A massless particle in a potential that changes its power in two dimensions: local-energy bounds for a nonlocal operator

In the continuum in two dimensions (ħ = c = 1), H = |p| + V(r), where |p| = √(−∇²) and V = 0.5r²/(1 + r). Bound the lowest level E for m = 0, |m| = 1 and |m| = 3. Gaps are relative to the kinetic energy.

Bounds are rounded outwards (lower ones down, upper ones up). Gaps come from the printed numbers.

Dividing out r^|m| turns each sector into the radial problem in D = 2 + 2|m| dimensions. The kernel of |p| is negative off the diagonal, so Barta's inequality survives: E ≥ inf L, with L = V + (|p|ψ)/ψ, for any positive ψ. Take ψ = z^h Q(z), with z = a²/(a² + r²), h = (D + 1)/2 and a polynomial Q. Since z^h is the Poisson kernel, |p| acts on it by a derivative in a, and further derivatives give |p|z^(h+j) = z^h Tⱼ(z)/a, with T₀ = 2hz − 1 and Tⱼ₊₁ = Tⱼ + [Tⱼ/2 − (1 − z)(hTⱼ + zTⱼ′)]/(h + j). For each number of terms, a is chosen anew and linear programs choose Q, which is rounded to integers, and interval arithmetic proves each infimum. The tables show L at a few radii, the Ritz upper bound from the same functions, and the gap between the two bounds.

For m = 0, D = 2, and the recursion starts with T₀ = −1 + 3z, T₁ = −1/3 − 2z + 5z², T₂ = −1/5 − 3z/5 − 3z² + 7z³ and T₃ = −1/7 − 12z/35 − 6z²/7 − 4z³ + 9z⁴.
- a = 2 and Q = 1 give L = V + (−1 + 3z)/2 ≥ 0.906, tightest at r ≈ 1.7. This ψ has ⟨|p|⟩ = 1/2 and ⟨V⟩ ≈ 0.51247.
- a = 2.5 and Q = 1 + z give L = V + (−8 + 6z + 30z²)/(15Q) ≥ 0.933, tightest at r ≈ 0 and 1.6.
- a = 3 and Q = 1 + 177z + 97z² give L = V + (−397 − 2046z + 2970z² + 3395z³)/(15Q) ≥ 0.95, tightest at r ≈ 0 and 2.3.
- a = 2 and Q = 3 + 38z − 49z² + 20z³ give L = V + (−916 − 4668z + 33585z² − 44415z³ + 18900z⁴)/(210Q) ≥ 0.962, tightest at r ≈ 0.79.
- a = 2.5 and Q = 1 + 166z + 388z² − 876z³ + 626z⁴ − 142z⁵ give L ≥ 0.973, tightest at r ≈ 1.2 and 2.7.
terms | L(0.25) | L(0.8) | L(1.5) | L(3) | L(8) | lower | upper | gap | lower bound's time
1 | 1.002 | 0.971 | 0.910 | 1.087 | 3.144 | 0.906 | 1.0125 | 19% | 4 ms
2 | 0.941 | 0.951 | 0.935 | 1.101 | 3.113 | 0.933 | 0.9819 | 8.7% | 0.1 s
3 | 0.961 | 0.987 | 0.973 | 0.977 | 1.915 | 0.95 | 0.9775 | 4.9% | 0.1 s
4 | 0.983 | 0.962 | 0.976 | 0.992 | 2.538 | 0.962 | 0.9774 | 2.7% | 0.1 s
6 | 0.9786 | 0.9768 | 0.9747 | 0.9749 | 1.4738 | 0.973 | 0.97726 | 0.76% | 0.2 s
With up to eight terms Ritz reaches 0.97725, which leaves a gap of 0.75% of the kinetic energy, itself about 0.564.

For |m| = 1, D = 4, and the recursion starts with T₀ = −1 + 5z, T₁ = −1/5 − 2z + 7z², T₂ = −3/35 − 3z/7 − 3z² + 9z³ and T₃ = −1/21 − 4z/21 − 2z²/3 − 4z³ + 11z⁴.
- a = 2.5 and Q = 1 give L = V + (−2 + 10z)/5 ≥ 1.483, tightest at r ≈ 2.2. This ψ has ⟨|p|⟩ = 4/5 and ⟨V⟩ ≈ 0.77813.
- a = 3 and Q = 1 + 2z give L = V + (−7 + 5z + 70z²)/(15Q) ≥ 1.504, tightest at r ≈ 2.1.
- a = 3 and Q = 1 + 1227z − 323z² give L = V + (−1531 − 16174z + 66906z² − 20349z³)/(21Q) ≥ 1.518, tightest at r ≈ 0 and 2.5.
- a = 2.5 and Q = 1 + 1411z − 1843z² + 754z³ give L = V + (−33838 − 455860z + 3129700z² − 4116630z³ + 1741740z⁴)/(525Q) ≥ 1.536, tightest at r ≈ 1.1 and 2.5.
- a = 3 and Q = 2 − 26z + 682z² − 1160z³ + 779z⁴ − 178z⁵ give L ≥ 1.545, tightest at r ≈ 1.6 and 3.2.
terms | L(0.4) | L(1.2) | L(2.5) | L(5) | L(12) | lower | upper | gap | lower bound's time
1 | 1.607 | 1.553 | 1.493 | 2.083 | 5.222 | 1.483 | 1.5782 | 11% | 4 ms
2 | 1.530 | 1.535 | 1.515 | 2.050 | 5.153 | 1.504 | 1.5513 | 5.4% | 80 ms
3 | 1.540 | 1.561 | 1.518 | 1.847 | 4.048 | 1.518 | 1.5488 | 3.5% | 0.1 s
4 | 1.560 | 1.537 | 1.537 | 1.818 | 3.933 | 1.536 | 1.5485 | 1.4% | 0.2 s
6 | 1.5571 | 1.5485 | 1.5473 | 1.5944 | 1.8853 | 1.545 | 1.54829 | 0.37% | 0.2 s
With up to eight terms Ritz reaches 1.54829, which leaves a gap of 0.37% of the kinetic energy, itself about 0.878.

For |m| = 3, D = 8, and the recursion starts with T₀ = −1 + 9z, T₁ = −1/9 − 2z + 11z², T₂ = −1/33 − 3z/11 − 3z² + 13z³ and T₃ = −5/429 − 12z/143 − 6z²/13 − 4z³ + 15z⁴.
- a = 3 and Q = 1 give L = V + (−1 + 9z)/3 ≥ 2.288, tightest at r ≈ 3.2. This ψ has ⟨|p|⟩ = 4/3 and ⟨V⟩ ≈ 1.0491.
- a = 3 and Q = 2 − z give L = V + (−17 + 180z − 99z²)/(27Q) ≥ 2.316, tightest at r ≈ 3.0.
- a = 2.5 and Q = 8 − 14z + 7z² give L = V + (−1318 + 19422z − 34650z² + 18018z³)/(495Q) ≥ 2.336, tightest at r ≈ 1.5 and 3.1.
- a = 3 and Q = 1 + 8767z − 15115z² + 7451z³ give L = V + (−777248 − 18054018z + 178047540z² − 291246813z³ + 143841555z⁴)/(3861Q) ≥ 2.352, tightest at r ≈ 1.8 and 3.2.
- a = 4 and Q = 53 − 603z + 2406z² − 1863z³ − 201z⁴ + 571z⁵ give L ≥ 2.36595, tightest at r ≈ 0, 2.3 and 3.8.
terms | L(0.6) | L(1.5) | L(3) | L(6) | L(15) | lower | upper | gap | lower bound's time
1 | 2.664 | 2.517 | 2.292 | 2.838 | 6.813 | 2.288 | 2.3825 | 7.2% | 4 ms
2 | 2.415 | 2.414 | 2.316 | 2.881 | 6.838 | 2.316 | 2.3824 | 5.0% | 70 ms
3 | 2.684 | 2.337 | 2.337 | 2.855 | 6.815 | 2.336 | 2.3760 | 3.0% | 0.1 s
4 | 2.635 | 2.361 | 2.354 | 2.707 | 6.028 | 2.352 | 2.3676 | 1.2% | 0.2 s
6 | 2.3886 | 2.37460 | 2.36656 | 2.37095 | 6.967 | 2.36595 | 2.36732 | 0.10% | 0.2 s
With up to eight terms Ritz reaches 2.36731, which leaves a gap of 0.10% of the kinetic energy, itself about 1.32.

The step from m = 0 to |m| = 1 is between 0.5677 and 0.5753.